Testing the harmonic approximation for a quadratic-plus-quartic potential in three dimensions

(a) A particle in three dimensions has H = −∇² + V with V = r⁴/4 + 4r² (ħ²/2m = 1). E₀ is its lowest energy with angular momentum ℓ = 2. Let C be the estimate of E₀ from the harmonic approximation at the minimum of V. Prove or refute the claim E₀ ≥ C.
(b) As in (a), with V = 2r⁴ + 4r².
(c) As in (a), with V = 4r⁴ + 4r².

Bounds are rounded outwards (lower ones down, upper ones up). Gaps and percentages come from the rounded numbers as printed.

(a) Writing ψ = r²Yf(r), with Y a spherical harmonic, makes f a radial function in 7 dimensions, with ∇²f = f″ + 6f′/r and weight r⁶.

V is least at r = 0, where V ≈ 4r², a 7-dimensional oscillator. So C = 7·2 = 14.

For real W(r), integrating ‖f′ + Wf‖² by parts gives H = A†A + U, with A = d/dr + W and U = V + div W − W², where div W = W′ + 6W/r (it is enough to treat f that vanish near r = 0). As A†A ≥ 0, E₀ ≥ inf U, and a number lies under U if the difference can be written with no negative term. With W = ar, U = r⁴/4 + (4 − a²)r² + 7a, and inf U is largest near a = 2.19. For W = 9r/4,
  div W = 63/4 and W² = 81r²/16
  U = r⁴/4 − 17r²/16 + 63/4
  U − 73/5 = r⁴/4 − 17r²/16 + 23/20 = (1/4)(r² − 17/8)² + 27/1280 ≥ 0
so E₀ ≥ 73/5 = 14.6. That exceeds C, so the claim is true here.

Upper bound. The mean energy of any trial state is at least E₀. The state f = e^(−ar²/2) has ⟨rⁿ⁺²⟩/⟨rⁿ⟩ = (n + 7)/(2a), and kinetic energy 7a/2. So ⟨H⟩ = 7a/2 + 63/(16a²) + 14/a, which has a minimum near a = 2.24, and a = 9/4 gives E₀ ≤ 63/8 + 7/9 + 56/9 = 119/8 = 14.875.

So 14.600 ≤ E₀ ≤ 14.875, a gap of 1.8% of the height above the bottom of the well. Numerically (uncertified) E₀ ≈ 14.8706. On the same scale the lower bound misses it by 1.8%, and the upper by 0.030%. C = 14 lies below the numerical E₀ by 5.9% of that scale.

(b) V is least at r = 0, where V ≈ 4r², a 7-dimensional oscillator. So C = 7·2 = 14.

With W = ar, U = 2r⁴ + (4 − a²)r² + 7a, and inf U is largest near a = 2.96. For W = 3r,
  div W = 21 and W² = 9r²
  U = 2r⁴ − 5r² + 21
  U − 143/8 = 2r⁴ − 5r² + 25/8 = 2(r² − 5/4)² ≥ 0
so E₀ ≥ 143/8 = 17.875. That exceeds C, so the claim is true here.

Upper bound. The state f = e^(−ar²/2) has ⟨rⁿ⁺²⟩/⟨rⁿ⟩ = (n + 7)/(2a), and kinetic energy 7a/2. So ⟨H⟩ = 7a/2 + 63/(2a²) + 14/a, which has a minimum near a = 3.12, and a = 13/4 gives E₀ ≤ 91/8 + 504/169 + 56/13 = 25235/1352 < 18.665.

A more flexible state does better. Take f = (1 + r²)φ with φ = e^(−2r²), so that f′/φ = −4r³ − 2r. Averaging over the normalized φ², ⟨rⁿ⁺²⟩/⟨rⁿ⟩ = (n + 7)/8, so ⟨r²⟩ = 7/8, ⟨r⁴⟩ = 63/64, ⟨r⁶⟩ = 693/512 and ⟨r⁸⟩ = 9009/4096. Then
  norm = ⟨r⁴ + 2r² + 1⟩ = 63/64 + 7/4 + 1 = 239/64
  kinetic = ⟨16r⁶ + 16r⁴ + 4r²⟩ = 693/32 + 63/4 + 7/2 = 1309/32
  potential = ⟨2r⁸ + 8r⁶ + 10r⁴ + 4r²⟩ = 9009/2048 + 693/64 + 315/32 + 7/2 = 58513/2048
and E₀ ≤ (1309/32 + 58513/2048)/(239/64) = 142289/7648 < 18.605.

So 17.875 ≤ E₀ ≤ 18.605, a gap of 3.9% of the height above the bottom of the well. Numerically (uncertified) E₀ ≈ 18.5988. On the same scale the lower bound misses it by 3.9%, and the upper bounds 18.665 and 18.605 by 0.36% and 0.033%. C = 14 lies below the numerical E₀ by 25% of that scale.

(c) V is least at r = 0, where V ≈ 4r², a 7-dimensional oscillator. So C = 7·2 = 14.

With W = ar, U = 4r⁴ + (4 − a²)r² + 7a, and inf U is largest near a = 3.47. For W = 7r/2,
  div W = 49/2 and W² = 49r²/4
  U = 4r⁴ − 33r²/4 + 49/2
  U − 121/6 = 4r⁴ − 33r²/4 + 13/3 = 4(r² − 33/32)² + 61/768 ≥ 0
so E₀ ≥ 121/6 > 20.166. That exceeds C, so the claim is true here.

Upper bound. The state f = e^(−ar²/2) has ⟨rⁿ⁺²⟩/⟨rⁿ⟩ = (n + 7)/(2a), and kinetic energy 7a/2. So ⟨H⟩ = 7a/2 + 63/a² + 14/a, which has a minimum near a = 3.70, and a = 11/3 gives E₀ ≤ 77/6 + 567/121 + 42/11 = 15491/726 < 21.338.

A more flexible state does better. Take f = (1 + 3r²/4)φ with φ = e^(−9r²/4), so that f′/φ = −27r³/8 − 3r. Averaging over the normalized φ², ⟨rⁿ⁺²⟩/⟨rⁿ⟩ = (n + 7)/9, so ⟨r²⟩ = 7/9, ⟨r⁴⟩ = 7/9, ⟨r⁶⟩ = 77/81 and ⟨r⁸⟩ = 1001/729. Then
  norm = ⟨9r⁴/16 + 3r²/2 + 1⟩ = 7/16 + 7/6 + 1 = 125/48
  kinetic = ⟨729r⁶/64 + 81r⁴/4 + 9r²⟩ = 693/64 + 63/4 + 7 = 2149/64
  potential = ⟨9r⁸/4 + 33r⁶/4 + 10r⁴ + 4r²⟩ = 1001/324 + 847/108 + 70/9 + 28/9 = 3535/162
and E₀ ≤ (2149/64 + 3535/162)/(125/48) < 21.274.

So 20.166 ≤ E₀ ≤ 21.274, a gap of 5.2% of the height above the bottom of the well. Numerically (uncertified) E₀ ≈ 21.2619. On the same scale the lower bound misses it by 5.2%, and the upper bounds 21.338 and 21.274 by 0.36% and 0.057%. C = 14 lies below the numerical E₀ by 34% of that scale.